Lower bounds from smaller clusters, for a biexciton with hole mass 2 and electron masses 3 and 1 in a plane

Four point charges move in a continuous plane, with H = Σ pᵢ²/2mᵢ + Σᵢ<ⱼ qᵢqⱼ/rᵢⱼ and ħ = 1. Particles 1 to 4 have charges −1, +1, +1, −1 and masses 3, 2, 2, 1. E is the bottom of the spectrum, at zero total momentum, with identical particles symmetric in space. Labels such as 12 name groups of particles. Bound E by splitting H.

Bounds are rounded outwards (lower ones down, upper ones up), with each ν in the sums over pairs rounded down. Gaps, and percentages of them, come from the printed numbers.

If H is split into pieces, E is at least the sum of their ground energies. An attraction −g/r with kinetic energy νk²/2, where the momentum k is conjugate to the separation, has the ground energy −2g²/ν. An isolated pair has ν = 1/mᵢ + 1/mⱼ:
attracting pairs | g | ν | energy alone
12, 13 | 1 | 5/6 | −2.4
24, 34 | 1 | 1.5 | −4/3

Drop the repulsions (14, 23) and divide each particle's kinetic energy equally among its attractions. Rounded down, the pairs get ν₁₂ = ν₁₃ = 5/12; ν₂₄ = ν₃₄ = 0.75, so E ≥ −2[2 × 1/(5/12) + 2 × 1/0.75] ≥ −14.934. Better, particle 1 gives 0.5 to 12 and 0.5 to 13; 2 gives 0.83 to 12 and 0.17 to 24; 3 gives 0.83 to 13 and 0.17 to 34; 4 gives 0.5 to 24 and 0.5 to 34. Then ν₁₂ = ν₁₃ = 0.5816; ν₂₄ = ν₃₄ = 0.585, and E ≥ −2[2 × 1/0.5816 + 2 × 1/0.585] ≥ −13.716.

At zero total momentum p₁ can be eliminated, and any combination Σcₙpₙ with cⱼ − cᵢ = 1 (and c₁ = 0) is conjugate to the separation of i and j. A semidefinite program picks
k₁₂ = p₂ + 0.283p₃ + 0.496p₄, ν₁₂ = 0.693
k₁₃ = 0.283p₂ + p₃ + 0.496p₄, ν₁₃ = 0.693
k₂₄ = −0.274p₂ + 0.116p₃ + 0.726p₄, ν₂₄ = 0.94
k₃₄ = 0.116p₂ − 0.274p₃ + 0.726p₄, ν₃₄ = 0.94
To three decimals, Σνk² is 0.832p₂² + 0.832p₃² + 1.332p₄² + 0.665p₂·p₃ + 0.666p₂·p₄ + 0.666p₃·p₄, and twice the kinetic energy is 0.833p₂² + 0.833p₃² + 1.333p₄² + 0.667p₂·p₃ + 0.667p₂·p₄ + 0.667p₃·p₄. Unrounded, the latter minus the former is positive semidefinite. So E ≥ −2[2 × 1/0.693 + 2 × 1/0.94] ≥ −10.028.

A triple can also keep part of a repulsion. Each takes a positive part of the kinetic form, which fixes its three ν (rounded here, with their shares of the isolated values; the rest of each is spent in triples that lack that pair). Its energy is at least inf (hφ)/φ for its Hamiltonian h and any φ > 0 (Barta). Here log φ is a polynomial of 255 terms in compactified distances, and Bernstein expansions verify the infimum. With optimized shares:
123: potential −0.66/r₁₂ − 0.66/r₁₃ + 0.77/r₂₃, with ν₁₂ = 0.5125 (62%), ν₁₃ = 0.5125 (62%), ν₂₃ = 0.2224 (22%). Its pair 12 alone would have −1.700, and the triple is above −1.8268.
124 (and likewise 134): potential −0.34/r₁₂ − 0.67/r₂₄ + 0.5/r₁₄, with ν₁₂ = 0.2989 (36%), ν₂₄ = 0.8107 (54%), ν₁₄ = 0.2146 (16%). Its pair 24 alone would have −1.107, and the triple is above −1.1260.
234: potential −0.33/r₂₄ − 0.33/r₃₄ + 0.23/r₂₃, with ν₂₄ = 0.5073 (34%), ν₃₄ = 0.5073 (34%), ν₂₃ = 0.0391 (3.9%). Its pair 24 alone would have −0.4293, and the triple is above −0.6660.
So E ≥ −1.8268 − 2 × 1.1260 − 0.6660 ≥ −4.745.

From above, 200 correlated Gaussians give E ≤ −4.095, in ball arithmetic. Relative to that energy:
pieces | E ≥ | gap | seconds
pairs, equal shares | −14.934 | 265% | –
pairs, tuned shares | −13.716 | 235% | –
pairs, mixed momenta | −10.028 | 145% | 0.02
triples | −4.745 | 16% | 150
Thus −4.745 ≤ E ≤ −4.095, from the row for triples. Triples close 89% of the gap that pairs leave.

The rest is uncertified. The triples' own trial energies add up to −4.681, so up to about 9.8% of their gap comes from bounding them, and the rest from the splitting. With the repulsions dropped, the best triples would give about −9.66. In the Gaussian state the repulsion is 1.52 (14) and 1.65 (23), or 53% of the pairs' gap of 5.933. Each triple's mean in that state exceeds its bound. The last column is the loss, relative to |E|, of the best splitting without that triple and its copies.
triple | mean | excess, over all copies | loss without it
123 | −1.6750 | 0.1518 | 23%
124 (×2) | −0.9414 | 0.3692 | 46%
234 | −0.5373 | 0.1287 | 4.7%

The relaxations' optimal ⟨1/r⟩, beside the Gaussian state's:
pairs | coupling | pairs' optimum | triples' optimum | Gaussians
12, 13 | −1 | 5.77 | 3.5 | 3.50
14 | +1 | dropped | 1.3 | 1.52
23 | +1 | dropped | 1.4 | 1.65
24, 34 | −1 | 4.26 | 2.5 | 2.18